The order of the levels of a Cornell potential with a softened coupling for bottom–charm mesons

In the continuum in three dimensions, H = −0.4∇² + V(r), in GeV and GeV⁻¹, for a reduced mass of 1.25, with V(r) = −0.6(1 − e^(−4r))/r + 0.16r. A level's label starts with its number of radial nodes plus one. In what order do the lowest levels come, and how short a proof does each step have?

Bounds are rounded outwards (lower ones down, upper ones up), and each staircase's heights away from the curve that it bounds, sometimes with an extra margin. Gaps between levels come from the printed numbers.

At a fixed energy ε, the reduced radial function obeys w″ = Qw, with Q = ℓ(ℓ + 1)/r² + 2.5(V − ε). By Sturm's theorem its zeros count the sector's levels below ε, and raising Q can only remove zeros. So a staircase above Q can prove that one level is below ε, and a staircase below Q that the next is above. The table lists consecutive levels from a validated integration, with the running number of states, not counting spin. It then gives the uncertified kinetic energy, the gap to the next level, between the middles of their intervals and relative to the lower one's kinetic energy, a separating ε, and the fewest steps found for the two staircases, with at most 60 each and round radii.

level | E between | states | ⟨T⟩ | gap | ε | steps
1s | 0.0826 and 0.0827 | 1 | 0.338 | 118% | 0.3 | 5 + 2
1p | 0.4828 and 0.4829 | 4 | 0.339 | 43% | 0.56 | 11 + 15
2s | 0.6280 and 0.6281 | 5 | 0.381 | 30% | 0.69 | 16 + 6
1d | 0.7419 and 0.7420 | 10 | 0.374 | 34% | 0.81 | 10 + 12
2p | 0.8701 and 0.8702 | 13 | 0.422 | 19% | 0.91 | 25 + 7
1f | 0.9508 and 0.9509 | 20 | 0.418 | 11% | 0.97 | 25 + 44
3s | 0.9962 and 0.9963 | 21 | 0.462 | 16% | 1.03 | 33 + 17
2d | 1.0709 and 1.0710 | 26 | 0.462 | 14% | 1.1 | 31 + 8
1g | 1.1339 and 1.1340 | 35 | 0.463 | – | – | –

Two of these pairs of staircases are written out below. On a step of height ±k², let a be k times its length. Then y = w′/w becomes k(y + k tanh a)/(k + y tanh a) for +k², and k(y − k tan a)/(k + y tan a) for −k². w starts at zero, and the last step adds a zero if it's entered with y < −k. A wall is an infinitely high step, which starts w at zero or ends the count. Each row gives the radius where a step ends, its height (proved in interval arithmetic), a, the new y and the zeros so far. The proof itself uses unrounded a and y.

For 1p < 0.56, Q = 2/r² − 1.5/r − 1.4 + 0.4r + 1.5e^(−4r)/r, and a staircase above Q must give at least one zero:
r | height | a | y | zeros
0.33 | wall | – | ∞ | 0
0.62 | 13.767 | 1.076 | 4.687 | 0
0.9 | 1.835 | 0.3793 | 2.298 | 0
1.2 | −0.191 | 0.1311 | 1.323 | 0
2.25 | −0.77 | 0.9214 | 0.05606 | 0
2.7 | −0.601 | 0.3489 | −0.2201 | 0
3.2 | −0.393 | 0.3134 | −0.4777 | 0
3.8 | −0.136 | 0.2213 | −0.7912 | 0
4.6 | 0.209 | 0.3657 | −1.602 | 0
6.9 | 1.185 | 2.504 | 1.168 | 1
∞ | wall | – | – | 1

For 2s > 0.56, Q = −1.5/r − 1.4 + 0.4r + 1.5e^(−4r)/r, and a staircase below Q must give at most one zero:
r | height | a | y | zeros
0.235 | −7.41 | 0.6397 | 3.658 | 0
0.42 | −5.2 | 0.4219 | 1.532 | 0
0.59 | −4.14 | 0.3459 | 0.6282 | 0
0.8 | −3.47 | 0.3912 | −0.1230 | 0
1.05 | −2.88 | 0.4243 | −0.9197 | 0
2 | −2.39 | 1.469 | 3.331 | 1
2.45 | −1.35 | 0.5229 | 1.003 | 1
2.85 | −1.04 | 0.4079 | 0.3948 | 1
3.2 | −0.79 | 0.3111 | 0.09541 | 1
3.5 | −0.59 | 0.2304 | −0.08239 | 1
3.9 | −0.43 | 0.2623 | −0.2675 | 1
4.3 | −0.23 | 0.1918 | −0.4044 | 1
4.9 | −0.03 | 0.1039 | −0.5585 | 1
5.9 | 0.25 | 0.5000 | −0.6768 | 1
∞ | 0.7 | – | k ≈ 0.8367 | 1

For 2s < 0.69, Q = −1.5/r − 1.725 + 0.4r + 1.5e^(−4r)/r, and a staircase above Q must give at least two zeros:
r | height | a | y | zeros
0.46 | −4.28 | 0.9517 | 1.474 | 0
0.67 | −3.54 | 0.3951 | 0.5198 | 0
0.89 | −3 | 0.3811 | −0.1555 | 0
1.15 | −2.55 | 0.4152 | −0.8979 | 0
1.55 | −2.07 | 0.5755 | −3.077 | 0
2.7 | −1.2 | 1.260 | 0.8380 | 1
3.1 | −0.96 | 0.3919 | 0.3200 | 1
3.4 | −0.8 | 0.2683 | 0.06740 | 1
3.7 | −0.65 | 0.2419 | −0.1288 | 1
4 | −0.49 | 0.2100 | −0.2894 | 1
4.3 | −0.35 | 0.1775 | −0.4336 | 1
4.7 | −0.16 | 0.1600 | −0.6037 | 1
5.2 | 0.07 | 0.1323 | −0.8128 | 1
6 | 0.43 | 0.5246 | −1.232 | 1
8.1 | 1.34 | 2.431 | 1.917 | 2
∞ | wall | – | – | 2

For 1d > 0.69, Q = 6/r² − 1.5/r − 1.725 + 0.4r + 1.5e^(−4r)/r, and a staircase below Q must give no zeros:
r | height | a | y | zeros
1.15 | 1.98 | 1.618 | 1.522 | 0
1.7 | 0.149 | 0.2123 | 0.8784 | 0
3.7 | −0.378 | 1.230 | −0.1698 | 0
4.4 | −0.213 | 0.3231 | −0.3699 | 0
5.3 | 0.003 | 0.04930 | −0.5503 | 0
∞ | 0.325 | – | k ≈ 0.5701 | 0